Sharing out the kinetic energy in He₄H⁸⁺ as a piece of the body-centred cubic lattice

Nuclei 1–5, of charges 1, 2, 2, 2, 2, are fixed at (0,0,2), (1,1,1), (1,1,3), (2,2,0) and (2,2,4), in units of 0.5/√3. An electron in ℝ³, at distances r₁, …, r₅ from them, has H = −½Δ − 1/r₁ − 2/r₂ − 2/r₃ − 2/r₄ − 2/r₅ in atomic units. How well do fragments of fewer than 5 nuclei bound its ground energy E from below?

Bounds are rounded outwards (lower ones down, upper ones up). Gaps, and the percentages of them closed, come from the printed bounds.

The point group C₂v makes the sites within {2,3} and {4,5} equivalent. The distances are
site | to 1 | to 2 | to 3 | to 4 | to 5
1 | 0 | 0.5 | 0.5 | 1 | 1
2 | 0.5 | 0 | 0.577 | 0.5 | 0.957
4 | 1 | 0.5 | 0.957 | 0 | 1.15

If H is an average of Hamiltonians with charges on fewer sites, E is at least the average of their ground energies, since H's ground state is a trial state for each of these fragments. If each fragment's weight is shared among its images under C₂v, it's enough to match the total charges 1 on {1}, 4 on {2,3} and 4 on {4,5}. Single atoms do best with charge 9 each and the weights 1/9, 4/9 and 4/9, which gives E ≥ −40.5. For more sites, a search with linear programs picks weights, and charges in steps of 0.5. Pairs are certified in spheroidal coordinates, larger fragments by Birman–Schwinger.

With nearest-neighbour pairs:
−½Δ − 5/r₁ − 4/r₂ (sites 0.5 apart) ≥ −21.56, weight 1/5
−½Δ − 4/r₂ − 5/r₄ (sites 0.5 apart) ≥ −21.56, weight 4/5
The charges add up: (1/5)(5) = 1 on {1}; (1/5)(4) + (4/5)(4) = 4 on {2,3}; (4/5)(5) = 4 on {4,5}. So E ≥ −(1/5)(21.56) − (4/5)(21.56) ≥ −21.56.

With all pairs:
−½Δ − 4.5/r₁ − 4.5/r₄ (sites 1 apart) ≥ −15.32, weight 2/9
−½Δ − 4.5/r₂ − 4.5/r₃ (sites 0.577 apart) ≥ −19.76, weight 1/9
−½Δ − 4.5/r₂ − 4.5/r₅ (sites 0.957 apart) ≥ −15.61, weight 2/3
The charges add up: (2/9)(4.5) = 1 on {1}; (1/9)(9) + (2/3)(4.5) = 4 on {2,3}; (2/9)(4.5) + (2/3)(4.5) = 4 on {4,5}. So E ≥ −(2/9)(15.32) − (1/9)(19.76) − (2/3)(15.61) ≥ −16.01.

With triples:
−½Δ − 3.5/r₁ − 3.5/r₄ − 3.5/r₅ (sites 1, 1, 1.15 apart) ≥ −14.27, weight 2/7
−½Δ − 2/r₂ − 3.5/r₃ − 2.5/r₄ (sites 0.577, 0.5, 0.957 apart) ≥ −13.16, weight 1/7
−½Δ − 2/r₂ − 3.5/r₃ − 3/r₄ ≥ −14.06, weight 3/7
−½Δ − 2.5/r₂ − 3.5/r₃ − 2.5/r₄ ≥ −14.47, weight 1/7
The charges add up: (2/7)(3.5) = 1 on {1}; (1/7)(5.5) + (3/7)(5.5) + (1/7)(6) = 4 on {2,3}; (2/7)(7) + (1/7)(2.5) + (3/7)(3) + (1/7)(2.5) = 4 on {4,5}. So E ≥ −(2/7)(14.27) − (1/7)(13.16) − (3/7)(14.06) − (1/7)(14.47) ≥ −14.05.

With quadruples:
−½Δ − 1.5/r₁ − 2/r₂ − 2.5/r₃ − 2/r₄ (sites 0.5, 0.5, 1, 0.577, 0.5, 0.957 apart) ≥ −12.70, weight 4/15
−½Δ − 2.5/r₁ − 2/r₂ − 2.5/r₄ − 3.5/r₅ (sites 0.5, 1, 1, 0.5, 0.957, 1.15 apart) ≥ −14.94, weight 6/25
−½Δ − 2/r₂ − 2.5/r₃ − 2/r₄ − 1.5/r₅ (sites 0.577, 0.5, 0.957, 0.957, 0.5, 1.15 apart) ≥ −11.93, weight 22/75
−½Δ − 2.5/r₂ − 2.5/r₃ − 2.5/r₄ − 2.5/r₅ ≥ −15.61, weight 1/5
The charges add up: (4/15)(1.5) + (6/25)(2.5) = 1 on {1}; (4/15)(4.5) + (6/25)(2) + (22/75)(4.5) + (1/5)(5) = 4 on {2,3}; (4/15)(2) + (6/25)(6) + (22/75)(3.5) + (1/5)(5) = 4 on {4,5}. So E ≥ −(4/15)(12.70) − (6/25)(14.94) − (22/75)(11.93) − (1/5)(15.61) ≥ −13.60.

All 5 nuclei together, with 13 Sturmian shells each, give −13.2560 ≤ E ≤ −13.2468 in 1.7 s. Gaps are measured from −13.2468.
fragments | site sets tried | lower | gap/(−E) | previous gap closed | added time
atoms | 3 | −40.5 | 206% | – | –
nearest-neighbour pairs | 2 | −21.56 | 63% | 69% | 0.4 s
all pairs | 6 | −16.01 | 21% | 67% | 0.2 s
triples | 6 | −14.05 | 6.1% | 71% | 14 s
quadruples | 3 | −13.60 | 2.7% | 56% | 20 s

By weight, the chosen pairs are 0.924 apart, against 0.764 over all 10 pairs. Searching again without one pair and its equivalents takes −16.01 to −17.01 for {2,5}, −16.67 for {1,4} and −16.19 for {2,3}. The pair bound lets each fragment choose its own state, with these uncertified moments:
state | ⟨−½Δ⟩ | ⟨1/r⟩ at 1 | ⟨1/r⟩ at 2,3 | ⟨1/r⟩ at 4,5
{1,4}, charges 4.5, 4.5 | 8.84 | 2.68 | – | 2.68
{2,3}, charges 4.5, 4.5 | 10.3 | – | 3.34 | –
{2,5}, charges 4.5, 4.5 | 8.84 | – | 2.72 | 2.72
all 5 | 4.6 | 1.85 | 2.43 | 1.56
On average they pay 9.00 of kinetic energy for 25.0 of attraction, where the real state pays 4.6 for 17.8.